Certifying the spin gap of a C₁₀H₁₀ hydrocarbon with one octagon in the Hubbard model

The molecule is C₁₀H₁₀, with the SMILES C=CC1=CC=CC=CC=C1. Its 10 carbons, numbered in that order, have one π orbital each, and the 10 bonds are 1–2–…–10 and 3–10. The Hamiltonian is H = −t Σ hᵢⱼ + U Σ nᵢ↑nᵢ↓, where hᵢⱼ = Σσ (c†ᵢσ cⱼσ + h.c.) hops along a bond. Here t = 1 and U = 3, so energies are in units of t.

For 10 π electrons in this finite lattice model, E(S) is the lowest energy with total spin S. Which spin lies lowest, and by how much?

Bounds are rounded outwards (lower ones down, upper ones up). Gaps and percentages come from the rounded numbers.

The Hückel levels are ±2.117, ±1.640, ±1.414, ±0.911 and 0 (twice), so 10 free electrons leave an open shell, with two in the two orbitals at 0. That level is spanned by |1⟩ − |3⟩ + |5⟩ − |7⟩ + |9⟩ and |4⟩ − |6⟩ + |8⟩ − |10⟩, which share no atom. Atoms 1, 3, 5, 7 and 9 form one sublattice, against five in the other, so Lieb's theorem gives S = 0, but not the size of the gap. The table has the first four of the six possible spins.

S | multiplets | free electrons | E(S) ≤ (Lanczos vector)
0 | 19,404 | −12.16 | −6.820
1 | 29,700 | −12.16 | −6.590
2 | 12,375 | −10.34 | −5.612
3 | 1,925 | −7.51 | −4.078

The trial states suggest Δ = E(1) − E(0) ≈ 0.230, but a positive lower bound on Δ needs a lower bound on E(1) above −6.820. We minimize ⟨H⟩ over moments for which ⟨A†B⟩ is a positive semidefinite matrix, and verify the dual solution in interval arithmetic. The sector enters as ⟨A†Z⟩ = 0 for Z = Σnᵢ − 10 and the total Sᶻ − S and S⁺, which annihilate a multiplet's top state. Moments are averaged over particle–hole conjugation and the symmetry (4↔10, 5↔9, 6↔8). Rung 0 draws A and B from 1, cᵢσ, nᵢ, nᵢ↑nᵢ↓, cᵢ↑cᵢ↓ and the spins Sᵢ, and each later rung adds a family, all together with adjoints, spin-rotated images and i ↔ j.

rung | added | moments | seconds | E(0) ≥ | E(1) ≥ | Δ ≥ | Δ ≤
0 | – | 129 and 227 | 0.2 | −12.164 | −12.164 | −5.344 | 5.574
1 | nᵢ↓cᵢ↑ on the 10 atoms | 166 and 305 | 0.2 | −7.660 | −7.256 | −0.436 | 1.070
2 | Sᶻᵢcⱼ↑ + S⁻ᵢcⱼ↓ on the 10 bonds | 291 and 576 | 0.7 | −7.165 | −6.917 | −0.097 | 0.575
3 | Sᶻᵢcₖ↑ + S⁻ᵢcₖ↓ on the 11 pairs i, k two bonds apart | 523 and 1064 | 2.2 | −7.059 | −6.845 | −0.025 | 0.469
4 | c†ⱼ↓cᵢ↑cᵢ↓ on the 10 bonds | 787 and 1623 | 5.3 | −7.055 | −6.829 | −0.009 | 0.465
5 | c†ᵢσ cⱼσ′ and cᵢσ cⱼσ′ on the 10 bonds | 925 and 1930 | 7.6 | −7.044 | −6.793 | 0.027 | 0.454
6 | nᵢcⱼ↑ on the 10 bonds | 1243 and 2599 | 18 | −7.017 | −6.752 | 0.068 | 0.427

Rung 5 is the first to prove Δ > 0, and the last bracket is 156% as wide as the expected gap. For the other spins, rung 1 without the condition on S⁺ gives E(S) ≥ −6.218 for all S ≥ 2. So the ground state is a singlet, and these bounds put every other spin at least 0.068 higher. The differences of each rung's two lower bounds, 0.404, 0.248, 0.214, 0.226, 0.251 and 0.265 from rung 1 on, are only estimates. At rung 5, a rotation-invariant mixture with only ⟨S²⟩ ≥ 2 has 925 moments and gives E(1) ≥ −7.018, a loss of 0.225. Keeping Sᶻ = 1 but dropping the condition on S⁺ gives −6.794, a loss of 0.001.

Some uncertified moments at rung 6, beside the symmetry-averaged trial states', are:

moment | S = 0, optimum | S = 0, trial | S = 1, optimum | S = 1, trial
⟨Sᶻ₁⟩ | 0.000 | 0.000 | 0.161 | 0.147
⟨Sᶻ₂⟩ | 0.000 | 0.000 | −0.020 | −0.048
⟨Sᶻ₃⟩ | 0.000 | 0.000 | 0.098 | 0.118
⟨Sᶻ₄⟩ | 0.000 | 0.000 | 0.125 | 0.121
⟨Sᶻ₅⟩ | 0.000 | 0.000 | 0.087 | 0.091
⟨Sᶻ₆⟩ | 0.000 | 0.000 | 0.126 | 0.138
⟨Sᶻ₇⟩ | 0.000 | 0.000 | 0.086 | 0.083
⟨h₁₂⟩ | 1.428 | 1.451 | 1.308 | 1.381
⟨h₂₃⟩ | 0.813 | 0.780 | 0.892 | 0.859
⟨h₃₄⟩ | 0.984 | 0.966 | 0.929 | 0.919
⟨h₄₅⟩ | 1.103 | 1.086 | 1.103 | 1.130
⟨h₅₆⟩ | 1.054 | 1.038 | 1.027 | 1.012
⟨h₆₇⟩ | 1.074 | 1.056 | 1.059 | 1.068
electrons per orbital at −1.414 | 1.878 | 1.853 | 1.852 | 1.850
electrons per orbital at −0.911 | 1.805 | 1.784 | 1.734 | 1.775
electrons per orbital at 0.000 | 1.000 | 1.000 | 1.000 | 1.000
electrons per orbital at 0.911 | 0.195 | 0.215 | 0.266 | 0.225

For other values of U the first rungs give these lower bounds on Δ.

U | E(0) ≤ | E(1) ≤ | difference | rung 1 | rung 2 | rung 3 | rung 4 | rung 5 | rung 6
1 | −9.987 | −9.944 | 0.043 | −0.085 | −0.026 | −0.007 | −0.001 | 0.013 | 0.024
2 | −8.220 | −8.079 | 0.141 | −0.264 | −0.061 | −0.016 | −0.002 | 0.028 | 0.060
4 | −5.732 | −5.459 | 0.273 | −0.552 | −0.132 | −0.031 | −0.017 | 0.016 | 0.056
8 | −3.311 | −3.098 | 0.213 | −0.601 | −0.184 | −0.030 | −0.023 | −0.011 | 0.017
16 | −1.727 | −1.614 | 0.113 | −0.384 | −0.132 | −0.008 | −0.006 | −0.002 | 0.006